The quantum defect of the 1s ns series around a charge 4 with an inner particle of mass 5 and charge −1

In atomic units and in the continuum, with a fixed centre, H = p₁²/10 + p₂²/2 − 4/r₁ − 4/r₂ + 1/r₁₂. Write its levels with L = 0 and even parity as −40 + εₙ, for n = 1, 2, …, and bound εₙ.

Final and intermediate bounds are rounded outwards (lower ones down, upper ones up), with their coefficients rounded in the safe direction. Gaps come from the printed bounds.

1. Projection. Let P put particle 1 in e^(−20r), at −40. States orthogonal to P lie above −10 − 8 = −18 even without repulsion. As ⟨r₁²⟩ = 3/400 ≤ 0.0867², Pr₁₂P ≤ √(r² + 0.0867²)P, with r = r₂. By Cauchy–Schwarz 1/r₁₂ ≥ P(Pr₁₂P)⁻¹P, so the εₙ lie above the s levels of V = −4/r + 1/√(r² + 0.0867²).

2. Tangents. With y = r/0.0867, the repulsion is 0.0867f(y)/r², where f = y²/√(1 + y²). Its slope y(y² + 2)/(1 + y²)^(3/2) rises until y = √2 and then stays above 1, so f lies above its tangents of slope at most 1, whose coefficients are rounded down here. Each gives a Coulomb potential with a 1/r² term, which is solved by lowering ℓ and n by some δ. The rows include the best of six tangents tried.
At y = 8/15, the line 0.836y − 0.196 gives V ≥ −3.164/r − 0.0170/r², δ = 0.5 − √(0.5² − 0.034) ≤ 0.0353 and ε₁ ≥ −3.164²/(2·0.9647²) ≥ −5.379.
At y = 3/4, the line 0.984y − 0.288 gives V ≥ −3.016/r − 0.0250/r², δ = 0.5 − √(0.5² − 0.05) ≤ 0.0528 and ε₁ ≥ −3.016²/(2·0.9472²) ≥ −5.070.
At y² = (√5 − 1)/2, the line y − 0.301 gives V ≥ −3/r − 0.0261/r², δ = 0.5 − √(0.5² − 0.0522) ≤ 0.0553 and ε₁ ≥ −3²/(2·0.9447²) ≥ −5.043.

3. Trial states. The cloud of e^(−20r) has the potential 1/r − (20 + 1/r)e^(−40r) < 1/r. So outer orbitals of charge 3 give εₙ ≤ −9/(2n²), by min–max. For e^(−3r) the exponential term takes off a further (3/23)³·(20 + 23) ≥ 0.095, so ε₁ ≤ −9/2 − 0.095 = −4.595.

Result: −5.043 ≤ ε₁ ≤ −4.595. Relative to the fully screened binding energy, 9/2, the gaps are 17.4% (slope 0.836), 10.6% (slope 0.984) and 10.0% (slope 1). Higher up, with the best of these lines each time:
−1.190 ≤ −3²/(2·1.9447²) ≤ ε₂ ≤ −9/8 = −1.125
−0.519 ≤ −3²/(2·2.9447²) ≤ ε₃ ≤ −1/2 = −0.5
−0.1841 ≤ −3²/(2·4.9447²) ≤ ε₅ ≤ −9/50 = −0.18
−0.011313 ≤ −3²/(2·19.9447²) ≤ ε₂₀ ≤ −9/800 = −0.01125
Every member's quantum defect lies between 0 and 0.0553.